Freezing one spin at a time: a lower bound for a C₁₄H₁₄ dication with one hexagon in the Hubbard model

The neutral parent is C₁₄H₁₄, with the SMILES C=CC1=C(C=C)C(=C)C(C=C)=CC1=C. Its 14 carbons, numbered in that order, have one π orbital each, and the 14 bonds are 1–2–3–4–5–6, 7–8, 9–10–11, 12–13–14, 3–13, 4–7, 7–9 and 9–12. The Hamiltonian is H = −t Σ hᵢⱼ + U Σ nᵢ↑nᵢ↓, where hᵢⱼ = Σσ (c†ᵢσ cⱼσ + h.c.) hops along a bond. Here t = 1 and U = 1, so energies are in units of t.

We bound E₀, the lowest energy of this finite lattice model with 12 π electrons, from below using only 14×14 matrices.

Bounds are rounded outwards (lower ones down, upper ones up), unless marked “about”. Gaps and percentages come from the printed numbers.

The Hückel levels are ±2.406, ±1.748, ±1.590, ±1.137, ±1, ±0.520 and ±0.253, so 12 free electrons close a shell below a gap of 0.267. Minimizing the one-body part and the interaction separately gives about −16.80. From above, the best determinant found gives −14.159 and a matrix-product state of bond dimension 200 gives E₀ ≤ −14.410, a correlation energy of 0.251.

Every multiplet has a state with six electrons of each spin. Write H = H↑ + H↓, where H↑ has the up spins' one-body terms and half of the interaction. The down electrons don't move in H↑ (a Falicov–Kimball model), so its minimum is found by freezing them on six atoms, raising those by 0.5, and filling the lowest six levels. H↓ has the same minimum. There are 3,003 patterns, and all were bounded in interval arithmetic in 0.3 s. These are the lowest eight and the highest two. A bond is cut if just one of its ends holds a frozen electron.

frozen on | equivalent patterns | bonds cut | moving electrons there | energy ≥
{1, 3, 4, 6, 8, 14} | 1 | 8 | 1.69 | −7.4424
{1, 4, 6, 8, 11, 14} | 1 | 8 | 1.68 | −7.4327
{1, 3, 6, 8, 12, 14} | 1 | 9 | 1.70 | −7.4314
{1, 3, 6, 8, 11, 14} | 1 | 8 | 1.70 | −7.4283
{1, 4, 6, 8, 12, 14} | 1 | 9 | 1.72 | −7.4257
{4, 6, 8, 9, 11, 14} | 1 | 10 | 1.69 | −7.4218
{1, 4, 6, 8, 9, 14} | 1 | 10 | 1.74 | −7.4182
{1, 6, 8, 11, 12, 14} | 1 | 7 | 1.72 | −7.4180
{2, 5, 7, 9, 10, 13} | 1 | 11 | 2.40 | −7.0723
{2, 5, 7, 10, 11, 13} | 1 | 11 | 2.36 | −7.0704

With {1, 3, 4, 6, 8, 14} frozen, the filled levels are −2.249, −1.608, −1.423, −0.993, −0.848 and −0.323, and the next is 0.185. Before rounding, the filled levels add up to the table's first energy, so E₀ ≥ 2×(−7.4424) = −14.8848. That closes 80% of the distance from −16.80 to the upper bound and leaves 189% of the correlation energy.

Nothing yet makes the frozen and the moving electrons share one density, as the two spins do at Sᶻ = 0 in any multiplet. Adding Σ wᵢ(nᵢ↑ − nᵢ↓) to H↑ and subtracting it from H↓ leaves H unchanged, and keeps the halves mirror images. A moving electron now pays wᵢ and a frozen one −wᵢ. The table gives densities per spin and atom for the pattern above, each rounded on its own, and tuned values of w, with w₁ = 0.

atom | frozen | moving | trial state | w
1 | 1 | 0.29 | 0.41 | 0
2 | 0 | 0.59 | 0.47 | 0.04
3 | 1 | 0.35 | 0.42 | 0
4 | 1 | 0.35 | 0.42 | 0
5 | 0 | 0.59 | 0.47 | 0.04
6 | 1 | 0.29 | 0.41 | 0
7 | 0 | 0.56 | 0.46 | 0.04
8 | 1 | 0.21 | 0.31 | −0.04
9 | 0 | 0.51 | 0.46 | 0.02
10 | 0 | 0.50 | 0.49 | 0.04
11 | 0 | 0.51 | 0.46 | 0.01
12 | 0 | 0.50 | 0.45 | 0.01
13 | 0 | 0.55 | 0.46 | 0.04
14 | 1 | 0.20 | 0.29 | −0.07

lowest patterns now | bonds cut | filled levels' sum ≥ | Σw over the pattern | energy ≥
{2, 5, 8, 10, 12, 14} | 10 | −7.2557 | 0.02 | −7.2757
{1, 3, 5, 6, 7, 10} | 10 | −7.1534 | 0.12 | −7.2734
{1, 3, 4, 6, 10, 13} | 9 | −7.1933 | 0.08 | −7.2733
{1, 2, 4, 6, 10, 13} | 10 | −7.1530 | 0.12 | −7.2730
{1, 3, 4, 6, 7, 10} | 9 | −7.1929 | 0.08 | −7.2729
{5, 7, 8, 10, 12, 14} | 9 | −7.2514 | 0.02 | −7.2714

So E₀ ≥ 2×(−7.2757) = −14.5514, and the gap shrinks by 70%, to 56% of the correlation energy. For other U and electron numbers N the same steps give:

U | N | a lowest pattern at w = 0 | bonds cut | E₀ ≥ | with tuned w | E₀ ≤ (determinant)
−4 | 12 | {1, 3, 5, 7, 10, 12} | 13 | −32.716 | −32.579 | −30.073
0.5 | 12 | {1, 3, 4, 6, 8, 14} | 8 | −15.785 | −15.586 | −15.475
2 | 12 | {1, 4, 6, 8, 11, 14} | 8 | −13.401 | −12.881 | −11.663
4 | 12 | {1, 4, 6, 8, 11, 14} | 8 | −11.477 | −10.722 | −8.138
8 | 12 | {1, 4, 6, 8, 11, 14} | 8 | −9.618 | −8.732 | −5.497
16 | 12 | {1, 6, 8, 11, 12, 14} | 7 | −8.364 | −7.580 | −4.464
1 | 10 | {1, 6, 8, 11, 14} | 5 | −14.657 | −14.149 | −13.883
1 | 14 | {2, 4, 6, 8, 9, 11, 13} | 14 | −14.344 | −14.344 | −13.807